Ground-state positivity for a cluster–Ising model on an open chain of four sites

Each site has a spin ½ with Pauli matrices X, Y, Z, and a string is a product of these. Without a trial state, bound ⟨O⟩ from below in every ground state, for
  (a) H = −2X₁Z₂ − 2Z₁X₂Z₃ − 2Z₂X₃Z₄ − 2Z₃X₄ − Z₁Z₂ − Z₂Z₃ − Z₃Z₄
    O = Z₃Z₄
  (b) H = −X₁Z₂ − 3Z₁X₂Z₃ − 3Z₂X₃Z₄ − Z₃X₄ + 3Z₁Z₂ + Z₂Z₃ + 3Z₃Z₄
    O = Z₁X₂Z₃
  (c) H = −3X₁Z₂ − 3Z₁X₂Z₃ − 2Z₂X₃Z₄ − 3Z₃X₄ − Z₁Z₂ − 2Z₂Z₃ − 2Z₃Z₄
    O = Z₃Z₄
  (d) H = −3X₁Z₂ − 3Z₁X₂Z₃ − 3Z₂X₃Z₄ − 3Z₃X₄ + X₁X₂ + X₂X₃ + X₃X₄
    O = Z₂X₃Z₄

Lower bounds are rounded down. Percentages come from the rounded numbers as printed.

(a) No operator A can lower a ground state's energy E₀, so ⟨A†[H, A]⟩ = ⟨A†(H − E₀)A⟩ ≥ 0. Write Re for the Hermitian part. A commutator with H has mean 0 in any eigenstate. Take
  A₁ = Y₄ − 4iZ₃X₄
    [H, A₁] = 4iZ₂X₃X₄ − 4iZ₃Z₄ + 2iZ₃X₄ − 8Y₄
    Re(A₁†[H, A₁]) = −16 + 4Z₂X₃Z₄ + 4Z₃X₄ + 34Z₃Z₄
  i[H, Y₄]/2 = −2Z₂X₃X₄ + 2Z₃Z₄ − Z₃X₄, whose mean is 0
Let W = 7Re(A₁†[H, A₁]) + (i[H, Y₄]/2), and compare it with O term by term:
operator | coefficient in W | in 240·O
Z₃Z₄ | 7·34 + 2 = 240 | 240
Z₂X₃Z₄ | 7·4 = 28 | 0
Z₃X₄ | 7·4 − 1 = 27 | 0
Z₂X₃X₄ | −2 | 0
1 | 7·(−16) = −112 | 0
So 240·O = W + 112 − 28Z₂X₃Z₄ − 27Z₃X₄ + 2Z₂X₃X₄. As ⟨W⟩ ≥ 0 and no string's mean exceeds 1 in size, ⟨O⟩ ≥ (112 − 28 − 27 − 2)/240 = 11/48 ≥ 0.2291.

Numerically (uncertified) the mean is 0.250, of which the bound proves 92%.

(b) Squares have nonnegative means in any state. Take
  A₁ = 5Z₂ − 3iZ₁Y₂Z₃ − Z₁
    [H, A₁] = −2iY₁Z₂ + 30iZ₁Y₂Z₃ − 18Z₂ − 18X₂Z₃ − 6Z₁X₂
    Re(A₁†[H, A₁]) = −180 + 2X₁Z₂ + 222Z₁X₂Z₃ − 36Z₁Z₂ − 18Z₂Z₃ + 6X₁X₂Z₃ + 6X₂
  A₂ = 6 − X₁Z₂ + 3Z₁Z₂ + 5Z₂Z₃ − 6iY₂Z₃
    A₂†A₂ = 107 − 12X₁Z₂ + 36Z₁Z₂ + 60Z₂Z₃ − 10X₁Z₃ + 12X₁X₂Z₃ + 30Z₁Z₃ − 36Z₁X₂Z₃ − 60X₂
  i[H, Y₂Z₃]/2 = −X₁X₂Z₃ + 3Z₁Z₂ + 3Z₁X₂Z₃ + X₂, whose mean is 0
Let W = 4Re(A₁†[H, A₁]) + A₂†A₂ + 36(i[H, Y₂Z₃]/2):
operator | in W | in 960·O
Z₁X₂Z₃ | 4·222 − 36 + 36·3 = 960 | 960
X₁Z₂ | 4·2 − 12 = −4 | 0
Z₁Z₂ | 4·(−36) + 36 + 36·3 = 0 | 0
Z₂Z₃ | 4·(−18) + 60 = −12 | 0
X₁X₂Z₃ | 4·6 + 12 + 36·(−1) = 0 | 0
X₂ | 4·6 − 60 + 36 = 0 | 0
X₁Z₃ | −10 | 0
Z₁Z₃ | 30 | 0
1 | 4·(−180) + 107 = −613 | 0
So 960·O = W + 613 + 4X₁Z₂ + 12Z₂Z₃ + 10X₁Z₃ − 30Z₁Z₃. Thus ⟨O⟩ ≥ (613 − 4 − 12 − 10 − 30)/960 = 557/960 ≥ 0.5802.

Numerically the mean is 0.763, of which the bound proves 76%.

(c) Take
  A₁ = Y₄ − 3iZ₃X₄
    [H, A₁] = 4iZ₂X₃X₄ − 6iZ₃Z₄ + 4iZ₃X₄ − 12Y₄
    Re(A₁†[H, A₁]) = −24 + 4Z₂X₃Z₄ + 6Z₃X₄ + 40Z₃Z₄
Let W = Re(A₁†[H, A₁]):
operator | in W | in 40·O
Z₃Z₄ | 40 | 40
Z₂X₃Z₄ | 4 | 0
Z₃X₄ | 6 | 0
1 | −24 | 0
So 40·O = W + 24 − 4Z₂X₃Z₄ − 6Z₃X₄. Thus ⟨O⟩ ≥ (24 − 4 − 6)/40 = 0.35.

Numerically the mean is 0.387, of which the bound proves 90%.

(d) Take
  A₁ = 4X₄ + 3iZ₂X₃Y₄
    [H, A₁] = −24iZ₂X₃Y₄ − 18X₄ + 6X₁Y₂X₃Y₄ + 6Y₂Y₄ − 6Z₂Z₄
    Re(A₁†[H, A₁]) = −144 + 150Z₂X₃Z₄ − 18X₁X₂ − 18X₂X₃ − 18X₃X₄
  A₂ = 6 − 9Z₂X₃Z₄ − 2iX₁Y₂X₃Z₄ − 2iY₂Z₄ − 2iZ₂Y₄
    A₂†A₂ = 129 − 108Z₂X₃Z₄ + 36X₁X₂ + 36X₂X₃ + 36X₃X₄ + 8X₁X₃ + 8X₁X₂X₃X₄ + 8X₂X₄
Let W = 2Re(A₁†[H, A₁]) + A₂†A₂:
operator | in W | in 192·O
Z₂X₃Z₄ | 2·150 − 108 = 192 | 192
X₁X₂ | 2·(−18) + 36 = 0 | 0
X₂X₃ | 2·(−18) + 36 = 0 | 0
X₃X₄ | 2·(−18) + 36 = 0 | 0
X₁X₃ | 8 | 0
X₁X₂X₃X₄ | 8 | 0
X₂X₄ | 8 | 0
1 | 2·(−144) + 129 = −159 | 0
So 192·O = W + 159 − 8X₁X₃ − 8X₁X₂X₃X₄ − 8X₂X₄. Thus ⟨O⟩ ≥ (159 − 8 − 8 − 8)/192 = 45/64 ≥ 0.7031.

Numerically the mean is 0.984, of which the bound proves 71%.